Lower bounds from smaller clusters, for a biexciton with hole masses 10 and 1 and electron masses 5 and 3

Four point charges move in continuous three-dimensional space, with H = Σ pᵢ²/2mᵢ + Σᵢ<ⱼ qᵢqⱼ/rᵢⱼ and ħ = 1. Particles 1 to 4 have charges +1, −1, −1, +1 and masses 10, 5, 3, 1. E is the bottom of the spectrum, at zero total momentum. Labels such as 12 name groups of particles. Bound E by splitting H.

Bounds are rounded outwards (lower ones down, upper ones up). Gaps, and percentages of them, come from the printed numbers.

If H is split into pieces, E is at least the sum of their ground energies. An attraction −g/r with kinetic energy νk²/2, where the momentum k is conjugate to the separation, has the ground energy −g²/(2ν). An isolated pair has ν = 1/mᵢ + 1/mⱼ:
attracting pairs | g | ν | energy alone
12 | 1 | 0.3 | −5/3
13 | 1 | 13/30 | −15/13
24 | 1 | 1.2 | −5/12
34 | 1 | 4/3 | −0.375

Drop the repulsions (14, 23) and divide each particle's kinetic energy equally among its attractions. Rounded down, the pairs get ν₁₂ = 0.15; ν₁₃ = 0.2166; ν₂₄ = 0.6; ν₃₄ = 2/3, so E ≥ −½[1/0.15 + 1/0.2166 + 1/0.6 + 1/(2/3)] ≥ −7.2251. Better, particle 1 gives all to 12; 2 gives all to 12; 3 gives all to 13; 4 gives 0.5 to 24 and 0.5 to 34. Then ν₁₂ = 0.3; ν₁₃ = 1/3; ν₂₄ = ν₃₄ = 0.5, and E ≥ −½[1/0.3 + 1/(1/3) + 2 × 1/0.5] ≥ −5.1667.

At zero total momentum p₁ can be eliminated, and any combination Σcₙpₙ with cⱼ − cᵢ = 1 (and c₁ = 0) is conjugate to the separation of i and j. A semidefinite program picks
k₁₂ = p₂ + 0.221p₃ + 0.436p₄, ν₁₂ = 0.286
k₁₃ = 0.121p₂ + p₃ + 0.354p₄, ν₁₃ = 0.387
k₂₄ = −0.101p₂ + 0.077p₃ + 0.899p₄, ν₂₄ = 0.675
k₃₄ = 0.036p₂ − 0.198p₃ + 0.802p₄, ν₃₄ = 0.7
To three decimals, Σνk² is 0.299p₂² + 0.432p₃² + 1.099p₄² + 0.2p₂·p₃ + 0.2p₂·p₄ + 0.2p₃·p₄, and twice the kinetic energy is 0.3p₂² + 0.433p₃² + 1.1p₄² + 0.2p₂·p₃ + 0.2p₂·p₄ + 0.2p₃·p₄. Unrounded, the latter minus the former is positive semidefinite. So E ≥ −½[1/0.286 + 1/0.387 + 1/0.675 + 1/0.7] ≥ −4.4953.

A triple can also keep part of a repulsion. Each takes a positive part of the kinetic form, which fixes its three ν (rounded here, with their shares of the isolated values; the rest of each is spent in triples that lack that pair). Its energy is at least inf (hφ)/φ for its Hamiltonian h and any φ > 0 (Barta). Here log φ is a polynomial of 255 terms in compactified distances, and Bernstein expansions verify the infimum. With optimized shares:
123: potential −0.63/r₁₂ − 0.79/r₁₃ + 0.78/r₂₃, with ν₁₂ = 0.1845 (62%), ν₁₃ = 0.2880 (66%), ν₂₃ = 0.2204 (41%). Its pair 13 alone would have −1.084, and the triple is above −1.09570.
124: potential −0.37/r₁₂ − 0.72/r₂₄ + 0.68/r₁₄, with ν₁₂ = 0.1149 (38%), ν₂₄ = 0.4268 (36%), ν₁₄ = 0.1461 (13%). Its pair 24 alone would have −0.6073, and the triple is above −0.61154.
134: potential −0.21/r₁₃ − 0.51/r₃₄ + 0.32/r₁₄, with ν₁₃ = 0.1339 (31%), ν₃₄ = 0.5404 (41%), ν₁₄ = 0.1762 (16%). Its pair 34 alone would have −0.2407, and the triple is above −0.24266.
234: potential −0.28/r₂₄ − 0.49/r₃₄ + 0.22/r₂₃, with ν₂₄ = 0.5444 (45%), ν₃₄ = 0.6564 (49%), ν₂₃ = 0.0073 (1.4%). Its pair 34 alone would have −0.1829, and the triple is above −0.21735.
So E ≥ −1.09570 − 0.61154 − 0.24266 − 0.21735 ≥ −2.1673.

Alternatively, keep all six forces. At each distance R of its nuclei, a hydrogen molecule's electrons lie above the clamped curve W(R), which includes 1/R and is bounded below separately. Let −ε(s) be the resulting lower bound on the nuclear motion sk²/2 + W, so that ε(0) = 1.1746. Let 2 and 3 play the molecule's electrons, with an inverse mass of at least a = 0.2, and keep only the relative motion of 1 and 4, whose inverse masses, rounded down, add up to ν = 1.1. Scaling gives s = ν/a ≥ 5.5, and E ≥ −ε/a = −1.0118/0.2 ≥ −5.0590. Better, give a share θ of the whole potential to this molecule, with a = 0.2, and the rest to a second, of opposite charges, in which 1 and 4 play the electrons, with inverse mass b = 0.1. What is left lets the nuclei vibrate with s = (1.1 − 2b)/a ≥ 4.5 and (0.5333 − 2a)/b ≥ 1.3. So E ≥ −1.0118θ²/a − 1.0118(1 − θ)²/b, whose maximum, near θ = 0.667, is at least −3.3727. The value ε = 1.0118 isn't set by the well, but is all that is proved about W beyond R = 170.

From above, the separately calculated fragments 12 + 34 give E ≤ −2.0416, which 200 correlated Gaussians don't improve. Relative to that energy:
pieces | E ≥ | gap | seconds
pairs, equal shares | −7.2251 | 254% | –
pairs, tuned shares | −5.1667 | 153% | –
pairs, mixed momenta | −4.4953 | 120% | 0.03
triples | −2.1673 | 6.2% | 82
one hydrogen molecule | −5.0590 | 148% | –
two hydrogen molecules | −3.3727 | 65% | –
Thus −2.1673 ≤ E ≤ −2.0416, from the row for triples. Triples close 95% of the gap that pairs leave.

The rest is uncertified. The triples' own trial energies add up to −2.1476, so up to about 16% of their gap comes from bounding them, and the rest from the splitting. With the repulsions dropped, the best triples would give about −4.41. The last column is the loss, relative to |E|, of the best splitting without that triple and its copies.
triple | loss without it
123 | 42%
124 | 17%
134 | 7.5%
234 | 6.7%